Bose–Bose mixture on the triangular lattice at filling 1/2 + 1/2

Each site of the infinite triangular lattice holds any number of bosons a and b, with n = n_a + n_b. A site has 6 neighbours.
H = −Σ_⟨ij⟩ K_ij + Σ u_i, with K_ij = a_i†a_j + b_i†b_j + h.c. and u = 20n_a(n_a − 1) + 20n_b(n_b − 1) + 80n_a n_b.
Bound e, the lowest energy per site at mean density ⟨n_a⟩ = 1/2 and ⟨n_b⟩ = 1/2.

Bounds and percentage ranges are rounded outwards (lower ends down, upper ends up). Gaps and other percentages come from the printed numbers.

Anderson's bound writes H as a sum of overlapping cluster Hamiltonians h, each at least its lowest level. A chemical potential handles the density: replacing u by v = u − 3n shifts e by −3. Each h conserves N = Σ n, so small N can be diagonalized (levels at or near the minimum are rounded down, to certified floors). For the tail of large N, h is bounded by a sum of one-site floors, since ±K_ij ≤ n_i + n_j, and minimizing over the composition gives u ≥ 20n² − 20n.
A bond has h = −K₁₂ + (1/6)(v₁ + v₂). On |a, b⟩, |ab, 0⟩ (symmetrized) it is [−1, −2; −2, 37/3]. For N = 0…2 the lowest levels, with their (N_a, N_b), are 0, −1.5 (1, 0), −1.554 (2, 0). For whole n the floor is (10/3)n² − (29/6)n ≥ 5n − 6.5 on each end, so h ≥ 5N − 13, which is at least 2 from N = 3 on. So e ≥ 3 + 3 × (−1.554) ≥ −1.662.

For the star of bonds around a site, let h be 0.76u − 13.37n at the centre, plus the mean of 0.24u − 1.24n − 3K over its 6 neighbours. For N = 0…10 the lowest levels, with their (N_a, N_b), are 0, −13.483 (1, 0), −13.964 (2, 0), −14.368 (3, 0), −14.692 (4, 0), −14.929 (5, 0), −15.068 (6, 0), −15.0832 (7, 0), −14.198 (8, 0), −13.139 (9, 0), −11.925 (10, 0), and none is below −10.558 from there to N = 13. For whole n the floor is 15.2n² − 31.57n ≥ 2n − 18.37 on the centre and 0.8n² − (113/75)n ≥ 2n − 286/75 on each of 6 tips, so h ≥ 2N − 41.25, which is at least −13.25 from N = 14 on. The stars add up to H with u replaced by u − 14.61n, so e ≥ 14.61 − 15.0832 ≥ −0.474.

Trial states bound e from above. The best Gutzwiller product of one-site states that was found without phase separation has n = 1. On-site energy 0 and hopping 0 give e ≤ 0.000. Products of clusters of 2 sites, holding 1/6 of the bonds, give −0.049. Those of 3 sites, holding 1/3 of the bonds, give −0.107. A pair gas starts from n = 1 everywhere, each boson in the same superposition, with energy 0. Exciting a bond to the normalized first-order correction to its two sites costs Δ = 48, with matrix element τ = 0.6√10. Let ψ be the square root of a distribution that excites disjoint bonds with weight y² each, y = 0.039. As ψ ≥ 0 and no off-diagonal element of H is positive, other hops can be dropped, and a bond that is excited with probability w adds at most w(Δ − 2τ/y). The monomer–dimer recursion gives w ≥ 0.001496. With 3 bonds per site that adds at most −0.221, so e ≤ −0.221. Separating the species, each at density 1, in a Mott state dressed with particle–hole pairs, gives 1/2 × (−0.292) + 1/2 × (−0.292), or e ≤ −0.292.

In the table, a cluster's bonds first have equal weights within a class, each with its share of its ends. Then each u, n_a, n_b and bond gets its own weight. The chemical potential is optimized for every entry. Sectors up to the listed N are certified one by one, on symmetric states, which hold the lowest level by Perron–Frobenius. Gaps from the reweighted bounds to −0.292 are relative to T = 0.573, the size of the retained hopping energy in the phase-separated state.
clusters | sites | N ≤ | states in the largest sector | e ≥ (equal) | e ≥ (reweighted) | gap | seconds
bonds | 2 | 18 | 50 | −1.662 | −1.662 | 239% | 0.8
pairs of adjacent bonds | 3 | 6 | 52 | −1.189 | −1.067 | 135% | 0.4
triangles | 3 | 6 | 19 | −1.067 | −1.067 | 135% | 0.1
two triangles on one bond | 4 | 8 | 349 | −0.851 | −0.802 | 89% | 1
stars | 7 | 13 | 7138 | −0.575 | −0.474 | 32% | 12

Once averaged over the lattice's symmetries, a state has the same ⟨n⟩, ⟨u⟩ and ⟨K⟩ throughout each class, and reweighting exploits that. The optimum of the equally weighted stars has these uncertified averages:
part | averages | its best share of the class's u or K
α: 1 site of degree 6 | ⟨n⟩ = 1.00, ⟨u⟩ = 1.05 | 0.76
β: 6 sites of degree 1 | ⟨n⟩ = 1.00, ⟨u⟩ = 0.36 | 0.24
6 bonds α–β | ⟨K⟩ = 0.43 | 1.00
After reweighting, ⟨u⟩ = 0.72 on sites and ⟨K⟩ = 0.40 on bonds. Leaving the weights of n or of u unoptimized gives −0.521 or −0.575. With all weights free, also making equivalent sites agree on every P(n) up to n = 4 adds nothing visible. At the reweighted optimum (−0.474) the 7-site cluster has N = 7. Thus −0.474 ≤ e ≤ −0.292, and the Gutzwiller bound is too high by 50% to 83% of T.

With the hopping scaled by s, using reweighted two triangles on one bond:
s | e ≥ | Gutzwiller e ≤
1/4 | −0.041 | 0.000
1/2 | −0.175 | 0.000
3/4 | −0.423 | 0.000
5/4 | −1.324 | 0.000
3/2 | −1.989 | −0.014
2 | −3.698 | −0.721
As e is concave in s, the true hopping energy at s = 1 is at least (−1.989 + 0.292)/0.5 = −3.394 and at most (−0.292 + 0.041)/0.75 < −0.334.